The 4fπ level of NH⁷⁺ at R = 3 bohr

An electron in ℝ³ has H = −½Δ − 7/r_A − 1/r_B in atomic units, with A and B fixed 3 apart. In ξ = (r_A+r_B)/3 and η = (r_B−r_A)/3, 4fπ has axial angular momentum m = 1, no node in ξ and 2 nodes in η. We enclose the 4fπ eigenvalue E.

Bounds are rounded outwards (lower ones down, upper ones up). Gaps and percentages come from the printed numbers, unless stated otherwise.

At R = 0 the level is the 4f state of charge 8, at −2. 2pπ, 3dπ and 4fπ never cross, so at large R they end at −49/8 (n = 2 on A), −49/18 (n = 3 on A) and −49/32 (n = 4 on A), 4fπ with parabolic numbers n₁ = 0, n₂ = 2.

With E = −(2/9)p², 2r_Ar_B(H−E) splits into
X = −∂(ξ²−1)∂ + 1/(ξ²−1) + p²(ξ²−1) − 24ξ on ξ > 1 and Y = −∂(1−η²)∂ + 1/(1−η²) + p²(1−η²) − 18η on |η| < 1.
Let α be X's lowest eigenvalue, and β Y's third. Both grow with p, and they cancel at the p of 4fπ. So any p and λ with α ≥ λ ≥ −β prove E ≥ −(2/9)p², and the reverse inequalities prove the reverse.

For a lower bound take p = 3 and λ = −19.15, and put ν = 24/2p = 4 and x = 6(ξ−1). Expand in Laguerre functions, f = √x e^(−x/2) Σ cₖLₖ⁽¹⁾(x), whose squared norms go as the binomials C(k+1,1). X is the diagonal 12(k+1) − ν(ν−1) − 24, plus D†D with D = x d/dx + x/2 − 3, minus 3/(x+12). D†D is a sum of squares that link neighbouring k. The last term is −1/4 plus more squares, since f²x/(x+12) is the minimum of (f−d)² + xd²/12 over a second series d with coefficients dₖ. Dropping the squares that reach k ≥ 3 can only lower X + 19.15. It leaves a diagonal tail ≥ 30.9 and this form, exact in the proof and rounded here:
−5.1c₀² + 13.8c₁² + 56.7c₂² + (2.5c₀ + 2c₁)² + 2(1.5c₁ + 3c₂)² + 0.25(c₀ − d₀)² + 0.5(c₁ − d₁)² + 0.75(c₂ − d₂)² + 0.04167(d₀ − d₁)² + 0.125(d₁ − d₂)².
Gaussian elimination, here and below on the exact form, gives the pivots 0.292 (d₀), 1.19 (c₀), 0.660 (d₁), 1.53 (c₁), 0.848 (d₂), 22.4 (c₂). Each negative one counts an eigenvalue under λ, and with no negative pivot, α ≥ −19.15.

On series Σ (2l+1)uₗPₗ⁽¹⁾(η) of associated Legendre functions, Y − 19.15 has the form Σ C(l+1,2)[(2l+1)(l²+l−37.15)uₗ² + 18(l+2)(uₗ−uₗ₊₁)² + 9(l+2)(l+3)(uₗ−uₗ₊₂)²/(2l+3)]. Dropping the squares that reach l ≥ 9 leaves a tail ≥ 52.85 and this symmetric 8×8 band matrix:
l | diagonal | to l+1 | to l+2 | pivot
1 | −29.85 | −54 | −21.6 | −29.9
2 | −120.1 | −216 | −77.14 | −22.4
3 | −98.7 | −540 | −180 | 1313
4 | 497.3 | −1080 | −343.6 | 759
5 | 2552 | −1890 | −581.5 | 1017
6 | 7489 | −3024 | −907.2 | 1791
7 | 16059 | −4536 | – | 5005
8 | 26771 | – | – | 17192
With 2 negative pivots, β ≥ 19.15 and E ≥ −(2/9)(3)² ≥ −2.000.

For an upper bound keep every square, but set the coefficients with k ≥ 3 or l ≥ 9 to zero, which can only raise α and β. At p = 2.98, λ = −19.2 and ν = 600/149, X + 19.2 gives
−5.319c₀² + 13.20c₁² + 55.56c₂² + (2.527c₀ + 2c₁)² + 2(1.527c₁ + 3c₂)² + 3(0.5268c₂)² + 0.25(c₀ − d₀)² + 0.5(c₁ − d₁)² + 0.75(c₂ − d₂)² + 0.04195(d₀ − d₁)² + 0.1258(d₁ − d₂)² + 0.2517d₂²,
which is about −0.37 at (d₀, c₀, d₁, c₁, d₂, c₂) = (3, 4, 0, −1, 0, 0), so α < −19.2. Y − 19.2 gives Σ C(l+1,2)[(2l+1)(l²+l−37.2)uₗ² + 18(l+2)(uₗ−uₗ₊₁)² + 8.8804(l+2)(l+3)(uₗ−uₗ₊₂)²/(2l+3)]:
l | diagonal | to l+1 | to l+2 | pivot
1 | −30.29 | −54 | −21.31 | −30.3
2 | −121.9 | −216 | −76.12 | −25.6
3 | −103.5 | −540 | −177.6 | 1149
4 | 487.2 | −1080 | −339.1 | 713
5 | 2533 | −1890 | −573.8 | 866
6 | 7459 | −3024 | −895.1 | 622
7 | 17346 | −4536 | – | −17293
8 | 35060 | – | – | 40997
With 3 negative pivots, β < 19.2 and E < −1.973.

Keeping N Laguerre and L Legendre terms, and tuning p, gives these bounds on E. The spreads are the distances between the two bounds on α, and on β, at the true p.
N | L | α spread | β spread | lower | upper | gap/(−E) | time
0 | 0 | – | – | −13.5 | none | – | 6 ms
2 | 4 | 0.3 | 9 | −3.64 | −1.77 | 94% | 10 ms
2 | 6 | 0.3 | 1 | −2.14 | −1.97 | 8.5% | 8 ms
3 | 8 | 0.0006 | 0.02 | −1.9930 | −1.9911 | 0.095% | 8 ms
3 | 10 | 0.0006 | 5×10⁻⁵ | −1.991307 | −1.991241 | 0.0033% | 7 ms
4 | 10 | 9×10⁻⁷ | 5×10⁻⁵ | −1.9912634 | −1.9912578 | 0.00028% | 9 ms
4 | 12 | 9×10⁻⁷ | 5×10⁻⁸ | −1.991258110 | −1.991258012 | 4.9×10⁻⁶% | 8 ms
The first row, with no squares, solves 4p + 12/p − 144/p² = 30.25. With long cuts but one whole group of squares omitted, the bound is −5.05 without 18(1−η) (154% too low), −3.32 without p²(1−η²) (67% too low), −2.43 without D†D (22% too low) and −1.9964 without the differences of the dₖ (0.26% too low).

Uncertified, the eigenfunctions of X and Y for 4fπ have ⟨ξ⟩ = 1.522, ⟨ξ²⟩ = 2.434, ⟨η⟩ = −0.078 and ⟨η²⟩ = 0.316. So ⟨1/r_A⟩ = (2/3)(1.522 − 0.078)/(2.434 − 0.316) = 0.455, ⟨1/r_B⟩ = (2/3)(1.522 + 0.078)/(2.434 − 0.316) = 0.504. Their unrounded values give ⟨−½Δ⟩ = 1.69 and, by the virial theorem, dE/dR = 0.10.

Going through the united atom's n = 4 shell, cuts that reach a gap of 0.01% before rounding give:
level | ξ, η nodes | p | N | L | E
4sσ | 3, 0 | 2.8 | 5 | 8 | [−1.7119, −1.7117]
4pσ | 2, 1 | 2.8 | 5 | 9 | [−1.7657, −1.7655]
4pπ | 2, 0 | 2.8 | 4 | 8 | [−1.7346, −1.7345]
4dσ | 1, 2 | 2.9 | 4 | 10 | [−1.8948, −1.8947]
4dπ | 1, 1 | 2.9 | 4 | 9 | [−1.8102, −1.8101]
4dδ | 1, 0 | 2.8 | 4 | 7 | [−1.7648, −1.7647]
4fσ | 0, 3 | 3.3 | 3 | 11 | [−2.4226, −2.4224]
4fπ | 0, 2 | 3.0 | 3 | 9 | [−1.9915, −1.9912]
4fδ | 0, 1 | 2.9 | 3 | 8 | [−1.8646, −1.8645]
4fφ | 0, 0 | 2.8 | 3 | 7 | [−1.8028, −1.8027]
This proves 4fσ < 4fπ < 4dσ < 4fδ < 4dπ < 4fφ < 4pσ < 4dδ < 4pπ < 4sσ.